He⁺ in a spherical cavity with a screening cloud and a Robin wall: Temple and Lehmann bounds

In atomic units, H = −½∇² − 2/r + 0.25 − (1/432)r² acts in the 3D continuum region r < 6, with ∂ψ/∂r = −½ψ at r = 6. The terms after the first two are the potential of a uniform cloud of charge −1 that fills the ball. Enclose E, the lowest level with ℓ = 2. Levels are counted within that sector.

Bounds, including intermediate ones, are rounded outwards (lower ones down, upper ones up). Gaps and percentages come from the printed numbers.

If E < ρ ≤ E₂, the second level, then (H − E)(H − ρ) ≥ 0. That gives Temple's E ≥ ⟨H⟩ − variance/(ρ − ⟨H⟩) whenever ⟨H⟩ < ρ. A polynomial with one node whose local energy Hψ/ψ is proved to exceed 0.397 shows that E₂ does too. Rounding down, take ρ = 0.39.

Put r = 6x and write the radial function as r² f(x). On 0 < x < 1,
  Hf = [−x f″ − 6f′ − (24 − 18x + 6x³)f]/(72x).
The measure is x⁶ dx, and f needs f′(1) = −5f(1). The first three basis functions are
  f₁ = 6 − 5x,  Hf₁ = −(19/12)/x + 19/6 − (5/4)x − ½x² + (5/12)x³
  f₂ = 7x − 6x²,  Hf₂ = −(7/12)/x − 7/6 + (15/4)x − (3/2)x² − (7/12)x³ + ½x⁴
  f₃ = 8x² − 7x³,  Hf₃ = −14/9 − (1/3)x + (13/3)x² − (7/4)x³ − (2/3)x⁴ + (7/12)x⁵
i, j | ⟨fᵢ, fⱼ⟩ | ⟨fᵢ, Hfⱼ⟩ | ⟨Hfᵢ, Hfⱼ⟩
1, 1 | 53/126 | 47/2772 | 11591/1621620
1, 2 | 13/36 | 7/330 | 18097/1853280
2, 2 | 157/495 | 703/25740 | 12989/926640
1, 3 | 52/165 | 3583/154440 | 21581/1853280
2, 3 | 31/110 | 1577/51480 | 129739/7413120
3, 3 | 109/429 | 8153/231660 | 1076743/47258640

Alone, f₁ has ⟨H⟩ = 47/1166 ≈ 0.0403 and variance 0.01537. Subtracting 0.01537/0.3497 ≈ 0.0440 gives E ≥ −0.0037.
The 2×2 secular equation 1074645ε² − 551570ε + 4681 = 0 has roots 0.0086319 and 0.50463 (rounded up), so E ≤ 0.0086319. Lehmann's vector, which maximizes the Temple bound, is near
  f = 2f₁ − f₂ = 12 − 17x + 6x²,
  Hf = −(31/12)/x + 15/2 − (25/4)x + ½x² + (17/12)x³ − ½x⁴,
with ⟨H⟩ = 1853/100048 ≈ 0.0185 and variance 0.006049. Subtracting 0.006049/0.3715 ≈ 0.0163 gives E ≥ 0.0022.
The 3×3 secular equation ε³ − 1.76236ε² + 0.552459ε − 0.00188894 ≈ 0 has roots 0.0034573, 0.40295 and 1.3560 (rounded up), so E ≤ 0.0034573. Lehmann's vector is near
  f = 7f₁ − 2f₂ − f₃ = 42 − 49x + 4x² + 7x³,
  Hf = −(119/12)/x + 469/18 − (191/12)x − (29/6)x² + (35/6)x³ − (1/3)x⁴ − (7/12)x⁵,
with ⟨H⟩ = 41477/2024226 ≈ 0.0205 and variance 0.006751. Subtracting 0.006751/0.3695 ≈ 0.0183 gives E ≥ 0.0022.

More polynomials close the gap, which is given relative to Δ = E₂ − E ≈ 0.395:
functions | Ritz upper | Temple with Ritz's vector | Lehmann lower | gap/Δ | seconds
1 | 0.041 | −0.004 | −0.004 | 0.11 | 0.001
2 | 0.0087 | −0.0071 | 0.0022 | 0.016 | 0.002
3 | 0.0035 | −0.0001 | 0.0022 | 0.0033 | 0.003
4 | 0.00291 | 0.00252 | 0.00259 | 8.1e-4 | 0.004
6 | 0.00286507 | 0.00286411 | 0.00286429 | 2.0e-6 | 0.007
8 | 0.00286502891 | 0.00286502848 | 0.00286502858 | 8.4e-10 | 0.01

At ρ = 0.39, raising the lower bound from 0.0022 to 0.00286502858 closes 51% of the 3-function gap.

Local-energy bounds on the same level with ∂ψ/∂r = −σψ at r = 6:
σ | lower | upper
0 | −0.08168 | −0.08167
0.2 | −0.03739 | −0.03738
2 | 0.06219 | 0.06220
∞ (ψ = 0) | 0.09581 | 0.09582
The level crosses zero between σ = 0.2 and 2.